3-state Potts model on the trillium lattice, with J₁, J₂, J₃ and J₄

The infinite trillium lattice has sites (2,1,−1), (0,0,0), (−1,2,1), (1,−1,2), repeated with periods (4,0,0), (0,4,0) and (0,0,4), with metric R² = x² + y² + z². Each site has one of 3 colours s, and H = Σ J δ(sᵢ, sⱼ), counting each pair once, with couplings labelled by symmetry class.

class | R² | example | pairs per site
1 | 6 | (2,1,−1) to (0,0,0) | 3
2 | 14 | (0,0,0) to (3,2,1) | 6
3 | 16 | (0,0,0) to (4,0,0) | 3
4 | 22 | (0,0,0) to (−3,3,2) | 3

Bound the ground-state energy per site, E₀, for (J₁, J₂, J₃, J₄) = (6, 1, 1, 1), (4, 2, −3, 1), (3, −1, −1, 1) and (12, −9, 7, 10).

With spatial averages P = ⟨δ(sᵢ, sⱼ)⟩, the energy per site is E = 3J₁P₁ + 6J₂P₂ + 3J₃P₃ + 3J₄P₄. An inequality that holds in every state of a small cluster can be averaged over all the cluster's symmetry images. That makes it a linear constraint on these moments in any configuration, periodic or not. Below, a, b, c, … are the values on a cluster's sites, in order, and brackets give the classes of their pairs. Each step adds a constraint that the last optimum violates, and minimizes E again. The steps were picked from a wider search, with the final certificate known.

For (6, 1, 1, 1), E = 18P₁ + 6P₂ + 3P₃ + 3P₄. Term by term, E ≥ 0 at the moments (P₁, P₂, P₃, P₄) = (0, 0, 0, 0).
On the tetrahedron a (−2,1,−1), b (0,0,0), c (−1,2,1), d (1,−1,2) [ab, ac, bc, bd in class 1; cd in 2; ad in 4], unit weights give ⟨Σ N²⟩ = 4 + 8P₁ + 2P₂ + 2P₄ ≥ 4+1+1, or L₁ = −1 + 4P₁ + P₂ + P₄ ≥ 0. Here N is the total weight of the sites of one colour, and 3 integers with a given sum have the least Σ N² when as equal as possible. It was −1 at the last optimum; now linear programming gives E ≥ 3 at (0, 0, 0, 1).
On the tetrahedron a (2,1,−1), b (0,0,0), c (4,0,0), d (3,2,1) [ab, ac, ad, cd in 1; bd in 2; bc in 3], unit weights give ⟨Σ N²⟩ = 4 + 8P₁ + 2P₂ + 2P₃ ≥ 4+1+1, or L₂ = −1 + 4P₁ + P₂ + P₃ ≥ 0. It was −1; now E ≥ 9/2 at (1/4, 0, 0, 0).
On the tetrahedron a (1,3,−2), b (0,0,0), c (4,0,0), d (1,3,2) [ab, bd in 2; ad, bc in 3; ac, cd in 4], unit weights give ⟨Σ N²⟩ = 4 + 4P₂ + 4P₃ + 4P₄ ≥ 4+1+1, or L₃ = −1 + 2P₂ + 2P₃ + 2P₄ ≥ 0. It was −1; now E ≥ 39/8 at (3/16, 0, 1/4, 1/4).
On the tetrahedron a (0,0,0), b (3,2,1), c (1,3,2), d (2,1,3) [bc, bd, cd in 1; ab, ac, ad in 2], unit weights give ⟨Σ N²⟩ = 4 + 6P₁ + 6P₂ ≥ 4+1+1, or L₄ = −1 + 3P₁ + 3P₂ ≥ 0. It was −7/16; now E ≥ 5 at (1/6, 1/6, 1/6, 1/6).
On a (1,−1,−2), b (2,1,−1), c (0,0,0), d (4,0,0), e (3,2,1) [ab, ac, bc, bd, be, de in 1; ad, ce in 2; cd in 3; ae in 4], unit weights give ⟨Σ N²⟩ = 5 + 12P₁ + 4P₂ + 2P₃ + 2P₄ ≥ 4+4+1, or L₅ = −2 + 6P₁ + 2P₂ + P₃ + P₄ ≥ 0. It was −1/3; now E ≥ 6 at (0, 1/3, 2/3, 2/3).
The certificate is E − 6 = 3L₅, in which no term is negative. From above, a search of periodic cells suggests colour 1 where z ≡ 0 mod 3; colour 2 for 1; otherwise colour 3 (12-site cell). Per cell 0 of 36, 24 of 72, 24 of 36 and 24 of 36 pairs are alike, which matches the optimum, so E₀ = 6.
Relative to the ordering energy (a uniformly random configuration’s energy minus this one’s), 10 − 6 = 4, the gap went 150%, 75%, 38%, 28%, 25%, 0, and dropping one constraint reopens it to 25% (L₅). The simpler choice of colour 1 at (−1,2,1), (3,2,1); colour 2 at (2,1,−1), (1,−1,2), (2,1,3); otherwise colour 3, with periods (4,4,0), (4,0,4), (0,4,4) (8-site cell) has moments (1/6, 1/6, 3/4, 1/6), so the certificate's nonzero term is L₅ = 1/4, and it lies 3·(1/4) = 3/4 above the lower bound.

For (4, 2, −3, 1), E = 12P₁ + 12P₂ − 9P₃ + 3P₄. With L₁ to L₅, E ≥ −5 at (2/9, 1/9, 1, 0).
On (0,0,0), (4,0,0), (3,2,1) [bc in 1; ac in 2; ab in 3], weights 1, −1, 1 give ⟨Σ N²⟩ = 3 − 2P₁ + 2P₂ − 2P₃ ≥ 1, or L₆ = 1 − P₁ + P₂ − P₃ ≥ 0. It was −1/9; now E ≥ −9/2 at (1/6, 1/6, 1, 1/6).
The certificate is E + 9/2 = 3L₁ + (3/2)L₄ + (9/2)L₆ + (9/2)(1 − P₃). Take colour 1 where x ≡ 3 mod 4; colour 2 for 2; otherwise colour 3 (4-site cell). Per cell 2 of 12, 4 of 24, 12 of 12 and 2 of 12 pairs are alike, which matches the optimum, so E₀ = −9/2.
Relative to the ordering energy, 6 + 9/2 = 21/2, the gap went 4.8%, 0, and dropping one constraint reopens it to 4.8% (L₁), 14% (L₄) or 4.8% (L₆). For general couplings the multipliers are 3J₄ on L₁, (J₁ + 2J₂ − 5J₄)/2 on L₄, (6J₂ + 9J₄ − 3J₁)/2 on L₆ and (3J₁ − 6J₂ − 6J₃ − 9J₄)/2 on (1 − P₃). Varying J₄ alone, the proof holds for 0 ≤ J₄ ≤ 8/5.

For (3, −1, −1, 1), E = 9P₁ − 6P₂ − 3P₃ + 3P₄. With L₁ to L₆, E ≥ −9 at (0, 1, 1, 0).
On (1,3,−2), (0,0,0), (4,0,0) [ab in 2; bc in 3; ac in 4], weights 1, −1, 1 give ⟨Σ N²⟩ = 3 − 2P₂ − 2P₃ + 2P₄ ≥ 1, or L₇ = 1 − P₂ − P₃ + P₄ ≥ 0. It was −1; now E ≥ −6 at (0, 1, 1, 1).
On (0,0,0), (3,2,1), (1,3,2) [bc in 1; ab, ac in 2], weights −1, 1, 1 give ⟨Σ N²⟩ = 3 + 2P₁ − 4P₂ ≥ 1, or L₈ = 1 + P₁ − 2P₂ ≥ 0. It was −1; now E ≥ −9/2 at (0, 1/2, 1, 1/2).
On a (0,0,0), b (4,0,0), c (3,2,1), d (1,−1,2), e (1,3,2) [ad, bc, ce in 1; ac, ae, bd, cd in 2; ab, de in 3; be in 4], weights −1, 1, 1, −1, 1 give ⟨Σ N²⟩ = 5 + 6P₁ − 8P₂ − 4P₃ + 2P₄ ≥ 1, or L₉ = 2 + 3P₁ − 4P₂ − 2P₃ + P₄ ≥ 0. It was −3/2; now E ≥ −12/5 at (2/15, 17/30, 1/15, 0).
On a (1,−1,−2), b (−2,1,−1), c (2,1,−1), d (0,0,0), e (−1,−2,1), f (−1,2,1), g (1,−1,2) [ac, ad, bd, bf, cd, de, df, dg, eg in 1; ab, ae, be, cf, cg, fg in 2; ag, bc, ef in 3; af, bg, ce in 4], weights 1, 1, 1, 2, 1, 1, 1 give ⟨Σ N²⟩ = 10 + 30P₁ + 12P₂ + 6P₃ + 6P₄ ≥ 9+9+4, or L₁₀ = −2 + 5P₁ + 2P₂ + P₃ + P₄ ≥ 0. It was −2/15; now E ≥ −30/13 at (2/13, 15/26, 1/13, 0).
On a cluster of 12 sites, optimized weights (not listed), checked on all 3¹² states, give L₁₁ = 6 + 31P₁ − 22P₂ − 6P₃ + 33P₄ ≥ 0. It was −31/13; now E ≥ −384/167 at (25/167, 64/167, 78/167, 3/167).
On a (1,−1,−2), b (−2,1,−1), c (2,1,−1), d (0,0,0), e (−1,−2,1), f (−1,2,1), g (1,−1,2), with [ab] for δ(a, b), add these lines, whose means follow the arrows:
  6([ad] + [bd] + [cd] + [de] + [df] + [dg]) + 5([ac] + [bf] + [eg]) → 51P₁
  3([ab] + [ae] + [be] + [cf] + [cg] + [fg]) → 18P₂
  2([ag] + [bc] + [ef]) → 6P₃
  5([af] + [bg] + [ce]) → 15P₄
Over 3⁷ states the least sum is 18, so L₁₂ = −6 + 17P₁ + 6P₂ + 2P₃ + 5P₄ ≥ 0. It was −22/167; now E ≥ −158/69 at (10/69, 10/23, 76/207, 8/207).
The certificate is E + 158/69 = (40/23)L₉ + (29/69)L₁₀ + (1/69)L₁₁ + (5/69)L₁₂. Take colour 1 at (2,1,−1), (1,−1,2), (1,3,2), (−2,1,3); colour 2 at (1,3,−2), (0,0,0), (4,0,0), (−1,2,1), (2,1,3), (0,0,4); otherwise colour 3, with periods (4,4,4), (4,−4,4), (−4,4,4) (16-site cell). Per cell 6 of 48, 44 of 96, 16 of 48 and 6 of 48 pairs are alike, and the moments are (1/8, 11/24, 1/3, 1/8), so −158/69 ≤ E₀ ≤ −9/4. The gap, (1/69)·(23/12) + (5/69)·(1/6) = 11/276, comes from L₁₁ = 23/12 and L₁₂ = 1/6. The search did not close it.
Relative to the ordering energy, 1 + 9/4 = 13/4, the gap went 208%, 115%, 69%, 4.6%, 1.8%, 1.5%, 1.2%, and dropping one constraint widens it to 69% (L₉), 2.6% (L₁₀), 1.8% (L₁₁) or 1.5% (L₁₂). The simpler choice of colour 1 where z ≡ 0 mod 3; colour 2 for 1; otherwise colour 3 (12-site cell) has moments (0, 1/3, 2/3, 2/3), so the certificate's nonzero terms are L₁₁ = 50/3 and L₁₂ = 2/3, and it lies (1/69)·(50/3) + (5/69)·(2/3) = 20/69 above the lower bound.

For (12, −9, 7, 10), E = 36P₁ − 54P₂ + 21P₃ + 30P₄. With L₁ to L₁₂, E ≥ −99/4 at (1/4, 5/8, 0, 0).
On the sites of L₄, weights −1, 1, 1, 1 give ⟨Σ N²⟩ = 4 + 6P₁ − 6P₂ ≥ 1+1, or L₁₃ = 1 + 3P₁ − 3P₂ ≥ 0. It was −1/8; now E ≥ −24 at (1/3, 2/3, 0, 0).
On (0,0,0), (4,0,0), (2,1,3) [ac, bc in 2; ab in 3], weights 1, 1, −1 give ⟨Σ N²⟩ = 3 − 4P₂ + 2P₃ ≥ 1, or L₁₄ = 1 − 2P₂ + P₃ ≥ 0. It was −1/3; now E ≥ −185/9 at (5/27, 14/27, 1/27, 0).
On the tetrahedron a (1,−1,−2), b (0,0,0), c (−1,2,1), d (3,2,1) [ab, bc in 1; bd in 2; cd in 3; ac, ad in 4], unit weights give ⟨Σ N²⟩ = 4 + 4P₁ + 2P₂ + 2P₃ + 4P₄ ≥ 4+1+1, or L₁₅ = −1 + 2P₁ + P₂ + P₃ + 2P₄ ≥ 0. It was −2/27; now E ≥ −101/5 at (1/5, 8/15, 1/15, 0).
On the sites of L₃, weights 1, −1, 1, 1 give ⟨Σ N²⟩ = 4 − 4P₂ + 4P₄ ≥ 1+1, or L₁₆ = 1 − 2P₂ + 2P₄ ≥ 0. It was −1/15; now E ≥ −138/7 at (4/21, 11/21, 1/21, 1/42).
On a (2,1,−1), b (0,0,0), c (4,0,0), d (2,−3,3) [ab, ac in 1; bc in 3; bd, cd in 4; ad in a further class 6, with R² = 32], unit weights give ⟨Σ N²⟩ = 4 + 4P₁ + 2P₃ + 4P₄ + 2P₆ ≥ 4+1+1, or −1 + 2P₁ + P₃ + 2P₄ + P₆ ≥ 0. On a (1,−1,−2), b (0,0,0), c (4,0,0), d (3,2,1), e (2,−3,3) [ab, cd in 1; ac, bd in 2; bc in 3; ad, be, ce in 4; ae, de in a further class 5, with R² = 30], weights −1, 1, 1, −1, 1 give ⟨Σ N²⟩ = 5 − 4P₁ − 4P₂ + 2P₃ + 6P₄ − 4P₅ ≥ 1, or 2 − 2P₁ − 2P₂ + P₃ + 3P₄ − 2P₅ ≥ 0. On a (2,1,−1), b (4,0,0), c (0,4,0), d (3,2,1), e (1,−1,2) [ab, ad, bd in 1; ac, ae, be, cd, de in 2; ce in 5; bc in 6], weights 1, 1, −1, 1, −1 give ⟨Σ N²⟩ = 5 + 6P₁ − 10P₂ + 2P₅ − 2P₆ ≥ 1, or 2 + 3P₁ − 5P₂ + P₅ − P₆ ≥ 0. Adding these three with weights 2, 1 and 2 cancels P₅ and P₆ and leaves L₁₇ = 4 + 8P₁ − 12P₂ + 3P₃ + 7P₄ ≥ 0. It was −19/42; now E ≥ −163/9 at (5/27, 1/2, 0, 2/27).
On the tetrahedron a (0,0,0), b (4,4,0), c (3,2,1), d (2,1,3) [bc, cd in 1; ac, ad in 2; bd in 4; ab in a further class 6′, with R² = 32], weights −1, 1, 1, 1 give ⟨Σ N²⟩ = 4 + 4P₁ − 4P₂ + 2P₄ − 2P₆′ ≥ 1+1, or 1 + 2P₁ − 2P₂ + P₄ − P₆′ ≥ 0. On the square a (0,0,0), b (4,0,0), c (0,4,0), d (4,4,0) [ab, ac, bd, cd in 3; bc in 6; ad in 6′], unit weights give ⟨Σ N²⟩ = 4 + 8P₃ + 2P₆ + 2P₆′ ≥ 4+1+1, or −1 + 4P₃ + P₆ + P₆′ ≥ 0. On a (1,−1,−2), b (0,0,0), c (4,0,0), d (3,2,1), e (2,−3,3) [ab, cd in 1; ac, bd in 2; bc in 3; ad, be, ce in 4; ae, de in 5], weights −1, 1, 1, −1, 1 give ⟨Σ N²⟩ = 5 − 4P₁ − 4P₂ + 2P₃ + 6P₄ − 4P₅ ≥ 1, or 2 − 2P₁ − 2P₂ + P₃ + 3P₄ − 2P₅ ≥ 0. On a (2,1,−1), b (4,0,0), c (0,4,0), d (3,2,1), e (1,−1,2) [ab, ad, bd in 1; ac, ae, be, cd, de in 2; ce in 5; bc in 6], weights 1, 1, −1, 1, −1 give ⟨Σ N²⟩ = 5 + 6P₁ − 10P₂ + 2P₅ − 2P₆ ≥ 1, or 2 + 3P₁ − 5P₂ + P₅ − P₆ ≥ 0. Adding these four with weights 2, 2, 1 and 2 cancels P₅, P₆ and P₆′ and leaves L₁₈ = 6 + 8P₁ − 16P₂ + 9P₃ + 5P₄ ≥ 0. It was −4/27; now E ≥ −18 at (1/4, 1/2, 0, 0).
The certificate is E + 18 = (6/7)L₁₅ + (24/7)L₁₇ + (6/7)L₁₈ + (15/7)P₃. Take colour 1 where x + y − z ≡ 0 mod 3; colour 2 for 2; otherwise colour 3 (12-site cell). Per cell 9 of 36, 36 of 72, 0 of 36 and 0 of 36 pairs are alike, which matches the optimum, so E₀ = −18.
Relative to the ordering energy, 11 + 18 = 29, the gap went 23%, 21%, 8.8%, 7.6%, 5.9%, 0.38%, 0, and dropping one constraint reopens it to 0.16% (L₁₅), 3.8% (L₁₇) or 0.38% (L₁₈). As P₁ = 1/4 + (13/14)L₁₅ − (37/56)L₁₇ + (31/56)L₁₈ − (55/14)P₃, any configuration within ε of E₀ has 1/4 − (11/6)ε ≤ P₁ ≤ 1/4 + (13/12)ε.

The searches whose results were kept took 0.8 s.